Building the Kantorovich potential of three electrons on 8 sites of a triangular lattice

A finite lattice model has three electrons, at most one per site. Along two unit vectors at 60°, the sites are A (2,0), B (0,1), C (1,1), D (0,2), E (1,2), F (0,3), G (1,3), H (2,3):

     A
  B C
   D E
    F G H

The screened pair energy 200 exp(−r/3)/r is rounded to w = 143, 65, 51, 31, 25, 18 at squared distances r² = 1, 3, 4, 7, 9, 12. The mean occupations are ρ = A 0.2, B 0.6, C 0.2, D 0.6, E 0.2, F 0.3, G 0.3, H 0.6. A plan is a mixture of configurations (lists of occupied sites) with these means, and V is the least mean repulsion of any plan. No quantum state with these occupations has less.

The pair energies are
   B   C   D   E   F   G   H
A 65 143  51  65  31  31  25
B    143 143  65  51  31  18
C        143 143  65  51  31
D            143 143  65  31
E                143 143  65
F                    143  51
G                        143

Given any potential u on the sites, call a configuration's repulsion minus its sum of u its net energy. If c is the lowest of the 56 net energies, averaging gives V ≥ c + Σ u_i ρ_i. Start from the potential of ρ less the one unit of charge nearest the site (its own first), rounded: u = A 77, B 119, C 168, D 177, E 177, F 138, G 131, H 62. The lowest is ADG, with c = 147 − 77 − 177 − 131 = −238, so V ≥ −238 + 379.9 = 141.9.

If every lowest configuration has at most k electrons in a set S, but ρ(S) > k, raising u on S by δ gains δ(ρ(S) − k), until a fuller configuration ties. Each step scans many sets for an S with a large gain. It lists the configurations that are lowest, then one that ties with them soonest and its present net energy. A site written twice counts double, and is raised by 2δ.
1. S = BDH has ρ = 1.8 but gets 1 from ADG. BEH has 2 there, at 148 − 119 − 177 − 62 = −210, so δ = 28. Now u = (77, 147, 168, 205, 177, 138, 131, 90), c = −266, V ≥ 164.3.
2. S = BCDF has ρ = 1.7 but gets 1 from ADG, BEH. CDH has 2 there, at 205 − 168 − 205 − 90 = −258, so δ = 8. Now u = (77, 155, 176, 213, 177, 146, 131, 90), c = −274, V ≥ 169.9.
3. S = ABCDEF has ρ = 2.1 but gets 2 from ADG, BEH, CDH. ABF has 3 there, at 147 − 77 − 155 − 146 = −231, so δ = 43. Now u = (120, 198, 219, 256, 220, 189, 131, 90), c = −360, V ≥ 174.2.
4. S = BCDEFG has ρ = 2.2 but gets 2 from ABF, ADG, BEH, CDH. BEF has 3 there, at 259 − 198 − 220 − 189 = −348, so δ = 12. Now u = (120, 210, 231, 268, 232, 201, 143, 90), c = −384, V ≥ 176.6.
5. S = BDFGH has ρ = 2.4 but gets 2 from ABF, ADG, BEF, BEH, CDH. BDG has 3 there, at 239 − 210 − 268 − 143 = −382, so δ = 2. Now u = (120, 212, 231, 270, 232, 203, 145, 92), c = −388, V ≥ 177.4.
6. S = FGH has ρ = 1.2 but gets 1 from ABF, ADG, BDG, BEF, BEH, CDH. BFH has 2 there, at 120 − 212 − 203 − 92 = −387, so δ = 1. Now u = (120, 212, 231, 270, 232, 204, 146, 93), c = −389, V ≥ 177.6.
7. S = ABDDEFH has ρ = 3.1 but gets 3 from ABF, ADG, BDG, BEF, BEH, BFH, CDH. BDH has 4 there, at 192 − 212 − 270 − 93 = −383, so δ = 6. Now u = (126, 218, 231, 282, 238, 210, 146, 99), c = −407, V ≥ 178.2.

The lowest configurations can now be mixed into ρ, and such a plan attains the bound:
probability | configuration | repulsion | sum of u
0.2 | ADG | 51 + 31 + 65 = 147 | 554
0.2 | BFH | 51 + 18 + 51 = 120 | 527
0.2 | CDH | 143 + 31 + 31 = 205 | 612
0.1 | BDG | 143 + 31 + 65 = 239 | 646
0.1 | BDH | 143 + 18 + 31 = 192 | 599
0.1 | BEF | 65 + 51 + 143 = 259 | 666
0.1 | BEH | 65 + 18 + 65 = 148 | 555
Hence V = 0.2·147 + 0.2·120 + 0.2·205 + 0.1·239 + 0.1·192 + 0.1·259 + 0.1·148 = 178.2, which is 120.51 below the mean field, Σ_{i<j} w_ij ρ_i ρ_j = 298.71. Relative to that 120.51, the gap was 30% initially, 6.9% after step 2, 1.3% after step 4 and 0.50% after step 6.

A state with this density exceeds V by its mean net energy above c. The next configurations are ADH (7 above), BCF (7 above), CDG (7 above), ADF (14 above), CFH (14 above) and ABE (20 above), which ties with two others. So any state with this density, quantum or classical, whose repulsion is at most 178.9 has at least 90% of its probability on the eight lowest ones.